The spin of three strongly repelling electrons on a seven-site cluster with 12 bonds

The seven sites have one orbital each, and the 12 bonds are 1–2–3–4–5, 1–3, 1–4, 1–6, 2–4, 2–7, 3–5, 4–6 and 4–7. The Hamiltonian is H = −t Σ hᵢⱼ + U Σ nᵢ↑nᵢ↓, where hᵢⱼ = Σσ (c†ᵢσ cⱼσ + h.c.) hops along a bond. Here t = −1, so energies are in units of |t|.

This finite Hubbard model holds three electrons, and E(S) is its lowest energy with total spin S. Which spin does the ground state have at large U, and from which U on can that be proved?

Each U that suffices for the proof is rounded up, and any U up to which a trial state wins is rounded down. Ratios come from the printed numbers.

The one-electron levels are −1.82843, −1.61803 (twice), 0, 0.61803 (twice) and 3.82843. The fully polarized state fills the lowest three, for an energy of −5.0645 at any U. Let T be the hopping, P project on states with no doubly occupied site, and Q = 1 − P. At U = ∞ only PTP is left.

S | multiplets in P | in Q | lowest of T | lowest of PTP
1/2 | 70 | 42 | −5.2749 | −4.5838
3/2 | 35 | 0 | −5.0645 | −5.0645

The quartet wins at U = ∞, and since that state feels no repulsion, its energy E* ≈ −5.0645 is an upper bound at every U. For another spin, let γ be the height of PTP above E*, and κ the depth of T below E*, so that Q(H − E*)Q ≥ U − κ. With B = QTP, the Schur complement shows that this spin lies above E* once U > κ + ‖B(PTP − E*)⁻¹B†‖, and more crudely once U > κ + ‖B‖²/γ. For S = 1/2 the crude value is about 0.2104 + 17.76/0.4807. Keeping all of QHQ gives the exact U at which the spin passes E*. Each value is rounded up and verified (0.02 s in all), and covers every larger U.

S | κ | γ | ‖B‖² | U that suffices: crude | with the resolvent | with all of QHQ
1/2 | 0.2104 | 0.4807 | 17.76 | 37.2 | 4.31 | 0.53

So the ground state is a quartet for every U ≥ 0.53. The crude test asks for 70 times that, and the resolvent for 8.1 times. A trial state with S = 1/2 beats E* at U = 0.52 and below. Uncertified values of E(S) − E*, for the spins that depend on U, are:

U | S = 1/2
0.5 | −0.010
1 | 0.105
2 | 0.174
5 | 0.285
10 | 0.360

Other electron numbers N < 7 go the same way.

N | E* | other S | κ | γ | ‖B‖² | U with the resolvent | with all of QHQ
2 | −3.4465 (S = 1) | 0 | 0.2104 | 0.2822 | 16.66 | 4.26 | 0.6
4 | −5.1033 (S = 1) | 0 | 1.7896 | 0.2154 | 21.37 | 20.7 | 16.5
4 | the same | 2 | −0.0388 | 0.0388 | 0.00 | 0 | 0
5 | −4.4788 (S = 3/2) | 1/2 | 4.0322 | 0.0231 | 22.10 | 401 | 395
5 | the same | 5/2 | −0.0323 | 0.0323 | 0.00 | 0 | 0
6 | −3.8284 (S = 3) | 0 | 6.3006 | 0.4293 | 24.83 | 36.4 | 28.9
6 | the same | 1 | 4.6826 | 0.2393 | 22.10 | 37.3 | 31.2
6 | the same | 2 | 2.4465 | 0.0987 | 16.97 | 39.9 | 35.9